Nine neutrons in the 0k17/2 shell with a Gaussian force: bounds on the lowest I = 57/2 level

Nine neutrons occupy one j = 17/2 orbit, a finite basis of 18 states. In MeV,
H = −2 n₀ − 1.14 n₂ − 0.52 n₄ − 0.26 n₆ − 0.11 n₈ + 0.12 n₁₂ + 0.24 n₁₄ + 0.38 n₁₆,
where n_J counts the pairs of angular momentum J = 0, 2, …, 16. The pair energies come, scaled and rounded, from an attraction ∝ exp(−r²/μ²) in even partial waves, and a repulsion half as strong in odd ones, with μ = 1 in units of the oscillator length. Bound E, the lowest of the 17 levels with total spin I = 57/2.

After allowing for any numerical error, bounds are rounded outwards (lower ones down, upper ones up), and the certificate's collected terms down. Gaps and percentages come from the printed numbers.

⟨H⟩ depends only on the mean n_J ≥ 0, so minimizing it under any conditions that every state obeys bounds E from below. There are 9·8/2 = 36 pairs, so E ≥ 36·(−2) = −72. Written as a sum over pairs, I² fixes X = 6 n₂ + 20 n₄ + 42 n₆ + 72 n₈ + 110 n₁₀ + 156 n₁₂ + 210 n₁₄ + 272 n₁₆ at I(I + 1) + 9·7·j(j + 1) = 3363/4 + 20349/4 = 5928. These sum rules give −20.130, at n₀ = 483/34 and n₁₆ = 741/34.

The square of the rank-k multipole operator (k = 2, …, 17) can't be negative. Recoupled into pairs, it is G_k = 9 + 2 Σ R_k(J) n_J ≥ 0, with R_k(J) = −18{17/2 17/2 J; 17/2 17/2 k} (a 6j symbol). With v particles unpaired (the seniority), the quasi-spin Casimir gives n₀ = (9 − v)(11 − v)/36. The levels divide into 2 with v = 5, 8 with v = 7 and 7 with v = 9, so n₀ ≤ 2/3.

Of these 17 inequalities the minimum violates nine. Each step imposes the violated one that raises the bound most. Only the closest runners-up are named, and bounds come from the unrounded minima.
1. G₁₇ ≈ 9 − 2 n₀ − 1.4316 n₂ − 0.6507 n₄ − 0.1839 n₆ − 0.0311 n₈ − 0.003 n₁₀ − 0.0001 n₁₂ − 3×10⁻⁶ n₁₄ − 2×10⁻⁸ n₁₆ is −19.4 there. Imposing G₁₇ ≥ 0 gives E ≥ −3.181, at n₀ ≈ 4.48, n₁₀ ≈ 16.34 and n₁₆ ≈ 15.19. In its place, G₇ (which was −29) would give −6.304, G₃ (which was −29) would give −6.376 and n₀ ≤ 2/3 would give −8.951.
2. Imposing n₀ ≤ 2/3 gives E ≥ −1.360, at n₀ = 2/3, n₂ ≈ 5.10, n₈ ≈ 11.63 and n₁₆ ≈ 18.60. In its place, G₁₅ (which was −2.9) would give −2.919, G₅ (which was −26) would give −3.107 and G₁₃ (which was −11) would give −3.148.
3. G₅ ≈ 9 − 2 n₀ − 0.983 n₂ + 0.4206 n₄ + 0.8345 n₆ + 0.0042 n₈ − 0.7209 n₁₀ − 0.0181 n₁₂ + 0.707 n₁₄ − 0.9303 n₁₆ is −14.6 there. Imposing G₅ ≥ 0 gives E ≥ −1.296, at n₀ = 2/3, n₂ ≈ 5.18, n₈ ≈ 8.14, n₁₄ ≈ 10.91 and n₁₆ ≈ 11.10. In its place, G₄ (which was −7.8) would give −1.335.
4. G₃ = 9 − (9044 n₀ + 7091 n₂ + 3241 n₄ − 994 n₆ − 3766 n₈ − 3595 n₁₀ − 329 n₁₂ + 3640 n₁₄ + 1904 n₁₆)/4522 is −7.13 there. Imposing G₃ ≥ 0 gives E ≥ 0.421, at n₀ = 2/3, n₂ ≈ 3.17, n₈ ≈ 11.41, n₁₄ ≈ 8.99 and n₁₆ ≈ 11.77. In its place, G₇ (which was −5.1) would give −1.274.
5. G₇ ≈ 9 − 2 n₀ − 0.2706 n₂ + 0.8762 n₄ − 0.1587 n₆ − 0.5775 n₈ + 0.556 n₁₀ − 0.1241 n₁₂ − 0.1484 n₁₄ − 0.4522 n₁₆ is −6.4 there. Imposing G₇ ≥ 0 gives E ≥ 0.678, at n₀ = 2/3, n₂ ≈ 3.01, n₈ ≈ 6.77, n₁₀ ≈ 5.24, n₁₄ ≈ 10.96 and n₁₆ ≈ 9.36. In its place, G₄ (which was −3.6) would give 0.493.
6. G₈ = 9 + (74290 n₀ − 3335 n₂ − 26795 n₄ + 23035 n₆ − 2291 n₈ − 14603 n₁₀ + 21553 n₁₂ − 23888 n₁₄ − 8636 n₁₆)/37145 is −1.64 there. Imposing G₈ ≥ 0 gives E ≥ 0.690, at n₀ = 2/3, n₂ ≈ 2.83, n₆ ≈ 1.60, n₈ ≈ 5.70, n₁₀ ≈ 5.00, n₁₄ ≈ 9.87 and n₁₆ ≈ 10.33.
Now all 17 hold, and G₁₇ is no longer tight. For a certificate, subtract the conditions with rounded multipliers, collect terms, and give all 36 pairs the lowest coefficient:
H ≥ H − 0.5215 (2/3 − n₀) − 0.1426 G₅ − 0.2479 G₃ − 0.04285 G₇ − 0.00748 G₈ − 0.00465 (X − 5928)
≥ 23.25006 − 0.62676 n₀ − 0.62673 n₂ − 0.52746 n₄ − 0.62663 n₆ − 0.62665 n₈ − 0.62667 n₁₀ − 0.61988 n₁₂ − 0.62660 n₁₄ − 0.62665 n₁₆
≥ 23.25006 − 36·0.62676 ≥ 0.686. The unrounded certificate, which isn't printed, proves the stronger 0.690.
Leaving out one group at a time, the linear program falls to −7.808 without the odd-rank G_k, to 0.036 without seniority and to 0.678 without the even-rank G_k.

Trial states in this sector bound E from above. One of greatest G₂, with n_J ≈ 0.13, 1.58, 1.87, 3.07, 3.30, 3.55, 4.81, 7.03, 10.65, gives E ≤ 2.109. The best I = 57/2 vector in 69 determinants (20 ms), with n_J ≈ 0.63, 1.23, 1.03, 2.09, 3.46, 4.76, 5.61, 8.26, 8.93, gives E ≤ 1.939. The best vector's excess of 1.253 MeV over 0.686 comes from the certificate's terms (multiplier times value in the unrounded state), led by 0.2479·2.21 for G₃ (44%), 0.1426·2.73 for G₅ (31%), 0.04285·2.67 for G₇ (9%), 0.0993·1.03 for n₄ (8%) and 0.00688·5.61 for n₁₂ (3%).

For O of the form a†a†a† (T1) or a†a†a (T2), the three-body terms of O†O + OO† ≥ 0 cancel, which leaves 46 matrix conditions on the n_J, of size ≤ 9. Step 6 violates 28, above all T2 at rank 9/2. That one implies 15 n₀ + 9 n₂ + 18 n₄ + 34 n₆ − n₈ − 11 n₁₀ + 91 n₁₂ − 6 n₁₄ − 40 n₁₆ ≥ 0, where step 6 has −443, and this cut alone gives 0.743. With all 46, a minimum (uncertified) has n_J ≈ 0.67, 1.64, 1.31, 2.34, 3.14, 4.12, 5.36, 7.40, 10.02.
conditions | E ≥ | gap | time
sum rules | −20.130 | 927% | <1 ms
linear program | 0.690 | 52% | 3 ms
+ T1 | 0.910 | 43% | 40 ms
+ T2 | 1.381 | 23% | 0.1 s
Gaps to the upper bound are shares of the 2.38 MeV spread of the pair energies. So 1.381 ≤ E ≤ 1.939 MeV, with the lower bound from the T2 row, whose own certificate isn't printed.

Nearby spins have these numbers of levels, two lower bounds and upper bound.
I | levels | linear program | + T1, T2 | E ≤
49/2 | 33 | −0.314 | 0.388 | 0.750
51/2 | 27 | −0.077 | 0.622 | 1.398
53/2 | 24 | 0.170 | 0.866 | 1.474
55/2 | 18 | 0.425 | 1.119 | 1.867
57/2 | 17 | 0.690 | 1.381 | 1.939
59/2 | 12 | 0.965 | 1.652 | 2.224
61/2 | 10 | 1.248 | 1.932 | 2.316
63/2 | 8 | 1.779 | 2.548 | 3.023
A further trial vector, of unrestricted spin, puts the ground state at or below −2.921. Run on all 40 possible spins, listed or not, the linear program leaves I ≤ 21/2 for it, the least bound among the rest being −2.898 at I = 23/2. Adding T1 and T2 leaves I = 3/2 or 17/2, the least bound among the rest being −2.912 at I = 5/2.